Concavity in a coupling for the quantum dimer model on a graph of eight sites and 16 bonds

The bonds ⟨ij⟩ are 1–2, 1–3, 1–4, 2–3, 2–4, 3–4, 3–5, 3–6, 4–5, 4–6, 5–6, 5–7, 5–8, 6–7, 6–8, 7–8. The states are the coverings of all sites by disjoint bonds. Each way of re-pairing two dimers has amplitude −t, and adds v to the energy of the covering that allows it. Bound the lowest eigenvalue E(v) over the whole range given, and at its midpoint the ground-state mean O of dH/dv, which is the number of possible re-pairings.
  (a) t = 3; −6 ≤ v ≤ −2
  (b) t = 3; −1 ≤ v ≤ 3
  (c) t = 1; −4 ≤ v ≤ −2
  (d) t = 1; 2 ≤ v ≤ 4

Bounds are rounded outwards (lower ones down, upper ones up). Percentages come from the rounded numbers as printed.

(a) No off-diagonal element is positive, so by Perron–Frobenius some ground state is nonnegative and has every symmetry. Up to the site permutations (1 7 2 8)(3 5 4 6), (1 2) and (3 4), the amplitudes (with their weights) are ψ₁ on [1–2 3–4 5–6 7–8] (1), ψ₂ on [1–2 3–4 5–7 6–8] (4), ψ₃ on [1–2 3–5 4–6 7–8] (2), ψ₄ on [1–3 2–4 5–7 6–8] (4). The weight w counts the configurations that share an amplitude. H is symmetric for the squared norm Σ wψ², and ⟨H⟩ = Σ wψ(Hψ)/Σ wψ². On the amplitudes, H acts as
  (Hψ)₁ = 6vψ₁ − 12ψ₂ − 6ψ₃
  (Hψ)₂ = −3ψ₁ + (−3 + 4v)ψ₂ − 6ψ₄
  (Hψ)₃ = −3ψ₁ + (−3 + 2v)ψ₃
  (Hψ)₄ = −6ψ₂ + (−6 + 4v)ψ₄

For any positive ψ, the lowest level is a weighted average of the entry-by-entry ratios Hψ/ψ, as the overlap of ψ with that nonnegative ground state shows. So the least ratio is a lower bound (Barta). Barta's bound at the two ends:
  at v = −6, ψ = (49, 15, 6, 9) gives Hψ = (−1980, −606, −237, −360) and E ≥ −1980/49 ≥ −40.41
  at v = −2, ψ = (60, 38, 13, 33) gives Hψ = (−1254, −796, −271, −690) and E ≥ −398/19 ≥ −20.95
A minimum of linear functions is concave, so in between E lies above the chord through these bounds: E ≥ −11.22 + 4.865v.

The trial state (7, 3, 1, 2) gives
  E ≤ [−294 − 504 − 48 − 240 + (294 + 144 + 4 + 64)v]/(49 + 36 + 2 + 16) = (−1086 + 506v)/103,
so −30.680 ≤ E(−4) ≤ −30.19. The midpoint's ground state is a trial state at both ends, so E(midpoint ± s) ≤ E(midpoint) ± sO. Thus (−20.95 + 30.19)/2 ≤ O ≤ (−30.19 + 40.41)/2, or 4.620 ≤ O ≤ 5.110. Numerically (uncertified) E(−4) ≈ −30.211 and O ≈ 4.852, so the range is 10% of |O|.

(b) Now
  (Hψ)₁ = 6vψ₁ − 12ψ₂ − 6ψ₃
  (Hψ)₂ = −3ψ₁ + (−3 + 4v)ψ₂ − 6ψ₄
  (Hψ)₃ = −3ψ₁ + (−3 + 2v)ψ₃
  (Hψ)₄ = −6ψ₂ + (−6 + 4v)ψ₄

Barta's bound at the two ends:
  at v = −1, ψ = (50, 37, 13, 34) gives Hψ = (−822, −613, −215, −562) and E ≥ −613/37 ≥ −16.57
  at v = 3, ψ = (1, 1, 1, 1) gives Hψ = (0, 0, 0, 0) and E ≥ 0
The chord gives E ≥ −12.4275 + 4.1425v.

The trial state (14, 13, 6, 13) gives
  E ≤ [−2688 − 8268 − 720 − 8112 + (1176 + 2704 + 144 + 2704)v]/(196 + 676 + 72 + 676) = (−19788 + 6728v)/1620,
so −8.285 ≤ E(1) ≤ −8.06. The ends then give (8.06)/2 ≤ O ≤ (−8.06 + 16.57)/2, or 4.030 ≤ O ≤ 4.255. Numerically E(1) ≈ −8.063 and O ≈ 4.148, so the range is 5.4% of |O|.

(c) Now
  (Hψ)₁ = 6vψ₁ − 4ψ₂ − 2ψ₃
  (Hψ)₂ = −ψ₁ + (−1 + 4v)ψ₂ − 2ψ₄
  (Hψ)₃ = −ψ₁ + (−1 + 2v)ψ₃
  (Hψ)₄ = −2ψ₂ + (−2 + 4v)ψ₄

Barta's bound at the two ends:
  at v = −4, ψ = (42, 6, 3, 2) gives Hψ = (−1038, −148, −69, −48) and E ≥ −173/7 ≥ −24.72
  at v = −2, ψ = (49, 15, 6, 9) gives Hψ = (−660, −202, −79, −120) and E ≥ −660/49 ≥ −13.47
The chord gives E ≥ −2.22 + 5.625v.

The trial state (11, 2, 1, 1) gives
  E ≤ [−110 − 120 − 24 − 24 + (726 + 64 + 4 + 16)v]/(121 + 16 + 2 + 4) = (−278 + 810v)/143,
so −19.095 ≤ E(−3) ≤ −18.93. The ends then give (−13.47 + 18.93) ≤ O ≤ (−18.93 + 24.72), or 5.460 ≤ O ≤ 5.790. Numerically E(−3) ≈ −18.946 and O ≈ 5.657, so the range is 5.8% of |O|.

(d) Now
  (Hψ)₁ = 6vψ₁ − 4ψ₂ − 2ψ₃
  (Hψ)₂ = −ψ₁ + (−1 + 4v)ψ₂ − 2ψ₄
  (Hψ)₃ = −ψ₁ + (−1 + 2v)ψ₃
  (Hψ)₄ = −2ψ₂ + (−2 + 4v)ψ₄

Barta's bound at the two ends:
  at v = 2, ψ = (8, 3, 31, 2) gives Hψ = (22, 9, 85, 6) and E ≥ 85/31 ≥ 2.74
  at v = 4, ψ = (6, 1, 49, 1) gives Hψ = (42, 7, 337, 12) and E ≥ 337/49 ≥ 6.87
The chord gives E ≥ −1.39 + 2.065v.

The trial state (2, 0, 13, 0) gives
  E ≤ [−52 − 390 + (24 + 676)v]/(4 + 338) = (−442 + 700v)/342,
so 4.805 ≤ E(3) ≤ 4.85. The ends then give (6.87 − 4.85) ≤ O ≤ (4.85 − 2.74), or 2.020 ≤ O ≤ 2.110. Numerically E(3) ≈ 4.839 and O ≈ 2.055, so the range is 4.4% of |O|.